The order of 2 forms of AlHO, by two-sided energy bounds

A. HAlO is linear, in the order H–Al–O along z. It has Al–H = 1.57 Å and Al–O = 1.60 Å. Its state is the lowest ¹A₁ in C₂v, from 5σ² 6σ² 7σ² 2π⁴.
B. HOAl is linear, in the order H–O–Al along z. It has O–H = 0.96 Å and O–Al = 1.69 Å. Its state is the lowest ¹A₁ in C₂v, from 5σ² 6σ² 2π⁴ 7σ².

At each geometry Ĥ is the Coulomb Hamiltonian of 10 electrons (12 more are frozen) in 9 orbitals: the highest occupied orbitals of restricted Hartree–Fock in cc-pVTZ, and the virtual combinations that complete the STO-3G space by largest overlap. Its rounded integrals define a finite-basis problem, not the continuum one. Bound the energy differences, in mEh, from k Lanczos steps on each Hartree–Fock (HF) determinant. Bounds are rounded outwards. Widths are taken from the printed bounds; other table entries, intermediate steps and diagnostics use unrounded values.

As exceptions, Ritz differences, bounds on differences and percentages based on them come from bounds that are already rounded. The percentage after “at least” is rounded down.

Count each spectrum from its own HF energy (−317.360 Eh for A), so that the first Lanczos element is a₁ = 0. Later diagonal elements are a_k, and off-diagonal ones b_k. β is the second level rounded down, proved by an untimed Cholesky factorization of the whole matrix with its lowest state lifted. Percentages are the largest uncertified weights of excitations.
form | HF energy | states | second level | β | largest part of b₁² | b₁ | a₂ | b₂
A | 0 | 1436 | 90% 2π → 3π | 265 | 20% 2π² → 3π² | 318.92 | 1759.94 | 975.90
B | −85.17557 | 1436 | 91% 2π → 3π | 405 | 19% 5σ 6σ → 8σ 9σ | 296.13 | 2097.48 | 904.76

The lowest Ritz value U is an upper bound, and Temple's U − σ²/(β − U) a lower one. Lehmann's, the best from the same moments, is the lowest level after adding the diagonal element that makes β an eigenvalue. Take k = 2. For B, U = 2097.48/2 − √(2097.48²/4 + 296.13²) ≈ −41.01, with the residual σ = 904.76×41.01/√(296.13² + 41.01²) = 124.11, so Temple gives −41.01 − 124.11²/446.01 ≈ −75.6. Lehmann's extra element is 405 + 904.76²/(2097.48 − 405 + 296.13²/405) = 833.8, which gives −69.6. For A, U = 1759.94/2 − √(1759.94²/4 + 318.92²) ≈ −56.01, with the residual σ = 975.90×56.01/√(318.92² + 56.01²) = 168.81, so Temple gives −56.01 − 168.81²/321.01 ≈ −144.8. Lehmann's extra element is 265 + 975.90²/(1759.94 − 265 + 318.92²/265) = 771.9, which gives −124.0.

To enclose the difference between A and B (uncertified, 63.73), start from that of the HF energies, add a bound on the first one's correlation energy, and subtract the opposite bound on the second's. The correlation energies shown use Lehmann's bound:
k | ms | correlation, B | correlation, A | Ritz difference (no bound) | Temple | Lehmann | width/difference
1 | 3 | [−216.6, 0] | [−383.9, 0] | 85.2 | [−298.8, 301.8] | [−298.8, 301.8] | 9.4
2 | 6 | [−69.6, −41.0] | [−124.0, −56.0] | 70.2 | [−18.7, 104.8] | [2.1, 98.8] | 1.5
3 | 7 | [−56.2, −46.4] | [−86.9, −66.0] | 65.58 | [32.5, 82.5] | [44.6, 75.4] | 0.48
4 | 9 | [−52.8, −48.7] | [−77.3, −69.0] | 64.88 | [49.5, 73.9] | [56.5, 69.0] | 0.20
6 | 12 | [−50.82, −49.96] | [−73.1, −70.9] | 64.24 | [58.43, 66.31] | [62.03, 65.10] | 0.048
8 | 15 | [−50.39, −50.21] | [−72.12, −71.50] | 63.89 | [62.18, 64.28] | [63.26, 64.07] | 0.013
10 | 18 | [−50.306, −50.273] | [−71.86, −71.69] | 63.76 | [63.328, 63.841] | [63.588, 63.792] | 0.0032
12 | 21 | [−50.295, −50.287] | [−71.753, −71.730] | 63.73 | [63.692, 63.755] | [63.709, 63.741] | 0.00050

Against the uncertified −50.29 and −71.74, the printed upper bounds at k = 4 are off by 1.59 and 2.74, which cancel to 1.15 in their difference. In the enclosure they add, along with Lehmann's 2.51 and 5.56, to 12.4 before its own rounding. The first row to prove that A lies above B is k = 2. Correlation within this space lowers the difference by at least 25%.

form | largest weights (uncertified) | correlation, k = 12 | above B | kJ/mol | CCSD(T), kJ/mol
A | 94% RHF and 1.3% 2π² → 3π² | [−71.753, −71.730] | [63.709, 63.741] | [167.26, 167.36] | 172.2
B | 96% RHF and 1.4% 7σ² → 3π² | [−50.295, −50.287] | 0 | 0 | 0

No other symmetry of the same spin in this space falls below these bounds. The last column, uncertified, correlates the valence electrons in all of cc-pVTZ. It puts A 2.9% above the middle of its interval.